# Ruling out fractional charges with products of consecutive integers: 6 electrons in 5 orbitals of SF⁺ at 2.60 Å

SF⁺, with its nuclei 2.60 Å apart along z. We keep 6 electrons in 5 atom-centred combinations of ROHF/cc-pVDZ orbitals of the triplet, and freeze the other 18. They are 1 = px(F), 2 = p(S→F), 3 = p(F→S), 4 = px(S), 5 = py(S). Only h_pp and the Coulomb integrals (pp|qq) are kept, with the mean field of the other repulsion integrals included in h.

H = Σ h_pq E_pq + ½ Σ (pq|rs) (E_pq E_rs − δ_qr E_ps), where E_pq = a†_p↑ a_q↑ + a†_p↓ a_q↓. It is defined by these rounded integrals, in millihartree, with h_pq = h_qp and (pq|rs) = (qp|rs) = (rs|pq). Any others are zero.
h11 = −3297, h22 = −2419, h33 = −3313, h44 = −2348, h55 = −2348
(11|11) = 936, (11|22) = 228, (11|33) = 824, (11|44) = 195, (11|55) = 195, (22|22) = 489, (22|33) = 243, (22|44) = 444, (22|55) = 444, (33|33) = 896, (33|44) = 204, (33|55) = 204, (44|44) = 518, (44|55) = 460, (55|55) = 518

Proved bounds with decimals are rounded down, and the gaps between bounds come from the printed numbers. Means, estimates and other approximate numbers below are rounded one at a time, so a list of them can miss its exact total in the last digit, and one that shows as zero may just be small. The bounds and gains that are used to compare choices come from unrounded coefficients, so a proof with rounded ones can differ from them. Choices that are combined are tuned again together, so their gains do not simply add.

With no hopping, H depends only on the occupations n_p, which are 0, 1 or 2 and add up to 6:
H = Σ h_pp n_p + ½ Σ (pp|pp) n_p (n_p − 1) + Σ_{p<q} (pp|qq) n_p n_q.
Its lowest value E belongs to the best way of assigning whole electrons to the atoms' orbitals. Finding that is hard in general, and a lower bound that is to stay tight as a real molecule's bonds are pulled apart has to solve a problem of this type. The aim is to prove which assignment is best without listing them all.

## Letting the occupations be any real numbers

Eliminate n5 with the total, and complete the square in each of the others. The weights are all positive, and the constant that is left gives E ≥ −11241.2. All the squares vanish when every orbital has the same potential, as in electronegativity equalization, which happens at
n ≈ (1.35, 0.98, 1.58, 1.04, 1.04).

## A good assignment

Rounding these so as to keep their total gives the occupations 11211, with the energy −11226. Now try moving one electron at a time.
From 11211, the best moves change the energy by 50 for 2 → 4, 50 for 2 → 5, 23 for 3 → 1 and 58 for 4 → 5. None of them lowers it, so E ≤ −11226.

## Using that they are integers

Any sum q of occupations, with signs, is an integer, so (q − k)(q − k − 1) ≥ 0 for every integer k. Products of any two of the n_p and 2 − n_p are nonnegative too. We may subtract positive multiples of these from H, so long as its quadratic part stays positive, and complete the squares again. A product can help only if it is negative where the bound is now reached. And if the proof is to be exact, the product must be zero for the best assignment.

So in each round we use the unrounded occupations to evaluate (q − k)(q − k − 1) for every short sum q, with the k that makes it lowest, and every product of two of the n_p and 2 − n_p. Each table below has up to ten of the negative ones, picked to favour those that are short, strongly negative, and zero for our assignment. Rounding their tuned multiples can make the quadratic part negative, so we try five choices of safety margin and number of decimals, and keep the first whose bound rounds up to the highest integer.

## Round 1

With sums of up to three occupations, there are 110 products to choose from.

| product | its value there | gain, if it alone is added (computed) |
| --- | --- | --- |
| (n1 − 1)(n1 − 2) | −0.23 | 11 |
| (n3 − 1)(n3 − 2) | −0.24 | 15 |
| (n1 + n2 − 2)(n1 + n2 − 3) | −0.22 | 3 |
| (n1 + n4 − 2)(n1 + n4 − 3) | −0.24 | 5 |
| (n1 + n5 − 2)(n1 + n5 − 3) | −0.24 | 5 |
| (n2 + n3 − 2)(n2 + n3 − 3) | −0.25 | 6 |
| (n3 + n4 − 2)(n3 + n4 − 3) | −0.23 | 4 |
| (n3 + n5 − 2)(n3 + n5 − 3) | −0.23 | 4 |
| (n3 − n4)(n3 − n4 − 1) | −0.25 | 6 |
| (n3 − n5)(n3 − n5 − 1) | −0.25 | 6 |

Each of these is zero for 11211.

Tuning all the multiples together, and leaving out those that add little, subtract
50(n3 − 1)(n3 − 2) + 10(n3 − n4)(n3 − n4 − 1) + 10(n3 − n5)(n3 − n5 − 1)
Completing the squares exactly then gives E ≥ −11226.1.

## Result

Every assignment has an integer energy, so the bound can be rounded up. That proves that E = −11226 exactly for this Hamiltonian, and that no assignment is better than 11211. Letting the occupations be any real numbers made the first bound too low by about 15 millihartree.

# The same method for 4 electrons in 5 orbitals of [H₂Al···H···H]⁺ with H1 1.56 Å from Al and 2.07 Å from H5

The reacting complex [H₂Al···H···H]⁺, with H1 1.56 Å from Al and 2.07 Å from H5, in a straight line. Bond lengths in Å: Al–H4 1.55. We keep 4 electrons in 5 atom-centred combinations of RHF/6-31G* orbitals, and freeze the other 12. They are 1 = s(H1), 2 = sp(Al), 3 = s(H5), 4 = sp(Al→H4), 5 = s(H4). Only h_pp and the Coulomb integrals (pp|qq) are kept, with the mean field of the other repulsion integrals included in h.

H = Σ h_pq E_pq + ½ Σ (pq|rs) (E_pq E_rs − δ_qr E_ps), where E_pq = a†_p↑ a_q↑ + a†_p↓ a_q↓. It is defined by these rounded integrals, in millihartree, with h_pq = h_qp and (pq|rs) = (qp|rs) = (rs|pq). Any others are zero.
h11 = −1543, h22 = −1216, h33 = −1149, h44 = −1253, h55 = −1445
(11|11) = 763, (11|22) = 344, (11|33) = 254, (11|44) = 254, (11|55) = 198, (22|22) = 349, (22|33) = 163, (22|44) = 317, (22|55) = 258, (33|33) = 677, (33|44) = 137, (33|55) = 117, (44|44) = 393, (44|55) = 369, (55|55) = 799

With no hopping, H depends only on the occupations n_p, which are 0, 1 or 2 and add up to 4:
H = Σ h_pp n_p + ½ Σ (pp|pp) n_p (n_p − 1) + Σ_{p<q} (pp|qq) n_p n_q.
Its lowest value E belongs to the best way of assigning whole electrons to the atoms' orbitals.

## Letting the occupations be any real numbers

Eliminate n5 with the total, and complete the square in each of the others. The weights are all positive, and the constant that is left gives E ≥ −4092.6. All the squares vanish when every orbital has the same potential, as in electronegativity equalization, which happens at
n ≈ (1.37, −0.34, 0.93, 0.90, 1.14).

## A good assignment

Rounding these so as to keep their total gives the occupations 10111, with the energy −4061. Now try moving one electron at a time.
From 10111, the best moves change the energy by 165 for 4 → 1, 42 for 4 → 2, 162 for 4 → 5 and 292 for 5 → 4. None of them lowers it, so E ≤ −4061.

## Round 1

With sums of up to three occupations, there are 110 products to choose from.

| product | its value there | gain, if it alone is added (computed) |
| --- | --- | --- |
| (n1 − 1)(n1 − 2) | −0.23 | 25 |
| (n5 − 1)(n5 − 2) | −0.12 | 5 |
| n1 n2 | −0.47 | 4 |
| n2 (2 − n2) | −0.80 | 4 |
| n2 (n2 + 1) | −0.23 | 4 |
| (n1 + n5 − 2)(n1 + n5 − 3) | −0.25 | 25 |
| (n1 − n4)(n1 − n4 − 1) | −0.25 | 8 |
| (n2 + n3)(n2 + n3 − 1) | −0.24 | 5 |
| (n2 + n4)(n2 + n4 − 1) | −0.25 | 19 |
| (n2 − n5 + 2)(n2 − n5 + 1) | −0.25 | 7 |

Each of these is zero for 10111.

Tuning all the multiples together, and leaving out those that add little, subtract
137(n1 − 1)(n1 − 2) + 54(n5 − 1)(n5 − 2) + 11(n1 − n4)(n1 − n4 − 1)
Completing the squares exactly then gives E ≥ −4061.1.

## Result

Every assignment has an integer energy, so the bound can be rounded up. That proves that E = −4061 exactly for this Hamiltonian, and that no assignment is better than 10111. Letting the occupations be any real numbers made the first bound too low by about 32 millihartree.

# The same method for 4 electrons in 5 orbitals of [H₂Al···H···H]⁺ with H1 1.78 Å from Al and 1.01 Å from H5

The reacting complex [H₂Al···H···H]⁺, with H1 1.78 Å from Al and 1.01 Å from H5, in a straight line. Bond lengths in Å: Al–H4 1.55. We keep 4 electrons in 5 atom-centred combinations of RHF/6-31G* orbitals, and freeze the other 12. They are 1 = s(H1), 2 = sp(Al), 3 = s(H5), 4 = sp(Al→H4), 5 = s(H4). Only h_pp and the Coulomb integrals (pp|qq) are kept, with the mean field of the other repulsion integrals included in h.

H = Σ h_pq E_pq + ½ Σ (pq|rs) (E_pq E_rs − δ_qr E_ps), where E_pq = a†_p↑ a_q↑ + a†_p↓ a_q↓. It is defined by these rounded integrals, in millihartree, with h_pq = h_qp and (pq|rs) = (qp|rs) = (rs|pq). Any others are zero.
h11 = −1650, h22 = −1255, h33 = −1366, h44 = −1275, h55 = −1444
(11|11) = 836, (11|22) = 325, (11|33) = 428, (11|44) = 245, (11|55) = 188, (22|22) = 343, (22|33) = 204, (22|44) = 321, (22|55) = 261, (33|33) = 772, (33|44) = 168, (33|55) = 137, (44|44) = 403, (44|55) = 371, (55|55) = 802

With no hopping, H depends only on the occupations n_p, which are 0, 1 or 2 and add up to 4:
H = Σ h_pp n_p + ½ Σ (pp|pp) n_p (n_p − 1) + Σ_{p<q} (pp|qq) n_p n_q.
Its lowest value E belongs to the best way of assigning whole electrons to the atoms' orbitals.

## Letting the occupations be any real numbers

Eliminate n5 with the total, and complete the square in each of the others. The weights are all positive, and the constant that is left gives E ≥ −4214.9. All the squares vanish when every orbital has the same potential, as in electronegativity equalization, which happens at
n ≈ (1.15, 0.23, 0.84, 0.63, 1.15).

## A good assignment

Rounding these so as to keep their total gives the occupations 10111, with the energy −4198. Now try moving one electron at a time.
From 10111, the best moves change the energy by 252 for 3 → 1, 285 for 3 → 2, 26 for 4 → 2 and 174 for 4 → 5. None of them lowers it, so E ≤ −4198.

## Round 1

With sums of up to three occupations, there are 110 products to choose from.

| product | its value there | gain, if it alone is added (computed) |
| --- | --- | --- |
| (n1 − 1)(n1 − 2) | −0.13 | 5 |
| (n5 − 1)(n5 − 2) | −0.13 | 5 |
| n2 (n2 − 1) | −0.18 | 2 |
| n3 (n3 − 1) | −0.13 | 8 |
| n4 (n4 − 1) | −0.23 | 5 |
| (n1 + n2 − 1)(n1 + n2 − 2) | −0.24 | 6 |
| (n1 − n4)(n1 − n4 − 1) | −0.25 | 8 |
| (n2 + n5 − 1)(n2 + n5 − 2) | −0.24 | 4 |
| (n3 + n4 − 1)(n3 + n4 − 2) | −0.25 | 7 |
| (n4 − n5 + 1)(n4 − n5) | −0.25 | 5 |

Each of these is zero for 10111.

Tuning all the multiples together, and leaving out those that add little, subtract
56(n1 − 1)(n1 − 2) + 57(n5 − 1)(n5 − 2) + 42 n3 (n3 − 1) + 25(n1 + n2 − 1)(n1 + n2 − 2)
Completing the squares exactly then gives E ≥ −4198.1.

## Result

Every assignment has an integer energy, so the bound can be rounded up. That proves that E = −4198 exactly for this Hamiltonian, and that no assignment is better than 10111. Letting the occupations be any real numbers made the first bound too low by about 17 millihartree.

# The same method for 4 electrons in 5 orbitals of [H₂Al···H···H]⁺ with H1 2.84 Å from Al and 0.78 Å from H5

The reacting complex [H₂Al···H···H]⁺, with H1 2.84 Å from Al and 0.78 Å from H5, in a straight line. Bond lengths in Å: Al–H4 1.55. We keep 4 electrons in 5 atom-centred combinations of RHF/6-31G* orbitals, and freeze the other 12. They are 1 = s(H1), 2 = s(H5), 3 = sp(Al→H4), 4 = s(H4), 5 = p(Al). Only h_pp and the Coulomb integrals (pp|qq) are kept, with the mean field of the other repulsion integrals included in h.

H = Σ h_pq E_pq + ½ Σ (pq|rs) (E_pq E_rs − δ_qr E_ps), where E_pq = a†_p↑ a_q↑ + a†_p↓ a_q↓. It is defined by these rounded integrals, in millihartree, with h_pq = h_qp and (pq|rs) = (qp|rs) = (rs|pq). Any others are zero.
h11 = −1446, h22 = −1282, h33 = −1188, h44 = −1362, h55 = −1140
(11|11) = 810, (11|22) = 467, (11|33) = 182, (11|44) = 144, (11|55) = 230, (22|22) = 808, (22|33) = 136, (22|44) = 113, (22|55) = 160, (33|33) = 413, (33|44) = 369, (33|55) = 313, (44|44) = 800, (44|55) = 255, (55|55) = 332

With no hopping, H depends only on the occupations n_p, which are 0, 1 or 2 and add up to 4:
H = Σ h_pp n_p + ½ Σ (pp|pp) n_p (n_p − 1) + Σ_{p<q} (pp|qq) n_p n_q.
Its lowest value E belongs to the best way of assigning whole electrons to the atoms' orbitals.

## Letting the occupations be any real numbers

Eliminate n5 with the total, and complete the square in each of the others. The weights are all positive, and the constant that is left gives E ≥ −3904.4. All the squares vanish when every orbital has the same potential, as in electronegativity equalization, which happens at
n ≈ (0.96, 0.79, 0.40, 1.12, 0.74).

## A good assignment

Rounding these so as to keep their total gives the occupations 11011, with the energy −3861. Now try moving one electron at a time.
From 11011, the best moves change the energy by 212 for 1 → 5, 218 for 2 → 3, −6 for 5 → 3 and 190 for 5 → 4. Take 5 → 3.
From 11110, the best moves change the energy by 241 for 1 → 5, 224 for 2 → 5, 196 for 3 → 4 and 6 for 3 → 5. None of them lowers it, so E ≤ −3867.

## Round 1

With sums of up to three occupations, there are 110 products to choose from.

| product | its value there | gain, if it alone is added (computed) |
| --- | --- | --- |
| (n4 − 1)(n4 − 2) | −0.10 | 3 |
| n2 (n2 − 1) | −0.17 | 13 |
| n3 (n3 − 1) | −0.24 | 7 |
| n5 (n5 − 1) | −0.19 | 3 |
| (n1 + n3 − 1)(n1 + n3 − 2) | −0.23 | 4 |
| (n1 + n5 − 1)(n1 + n5 − 2) | −0.21 | 5 |
| (n1 − n3)(n1 − n3 − 1) | −0.25 | 8 |
| (n2 + n5 − 1)(n2 + n5 − 2) | −0.25 | 10 |
| (n2 − n3)(n2 − n3 − 1) | −0.24 | 6 |
| (n3 + n4 − 1)(n3 + n4 − 2) | −0.25 | 14 |

Each of these is zero for 11110.

Tuning all the multiples together, and leaving out those that add little, subtract
44(n4 − 1)(n4 − 2) + 126 n2 (n2 − 1) + 58(n3 + n4 − 1)(n3 + n4 − 2)
Completing the squares exactly then gives E ≥ −3874.4.

## Round 2

With the best multiples, the squares now vanish at n ≈ (0.85, 1.00, 1.00, 1.00, 0.15).

| product | its value there | gain, if it alone is added (computed) |
| --- | --- | --- |
| n1 (n1 − 1) | −0.13 | 7 |
| n5 (n5 − 1) | −0.13 | 0 |
| (n1 + n2 − 1)(n1 + n2 − 2) | −0.13 | 7 |
| (n1 + n3 − 1)(n1 + n3 − 2) | −0.13 | 0 |
| (n1 + n4 − 1)(n1 + n4 − 2) | −0.13 | 7 |
| (n1 − n5)(n1 − n5 − 1) | −0.21 | 0 |
| (n2 + n5 − 1)(n2 + n5 − 2) | −0.13 | 0 |
| (n1 + n2 − n5 − 1)(n1 + n2 − n5 − 2) | −0.21 | 0 |
| (n1 + n3 − n5 − 1)(n1 + n3 − n5 − 2) | −0.21 | 0 |
| (n1 + n4 − n5 − 1)(n1 + n4 − n5 − 2) | −0.21 | 0 |

Each of these is zero for 11110.

Tuning all the multiples together, and leaving out those that add little, subtract in all
41(n4 − 1)(n4 − 2) + 86 n2 (n2 − 1) + 54(n3 + n4 − 1)(n3 + n4 − 2) + 100(n1 + n2 − 1)(n1 + n2 − 2)
Completing the squares exactly then gives E ≥ −3867.1.

## Result

Every assignment has an integer energy, so the bound can be rounded up. That proves that E = −3867 exactly for this Hamiltonian, and that no assignment is better than 11110. Letting the occupations be any real numbers made the first bound too low by about 37 millihartree.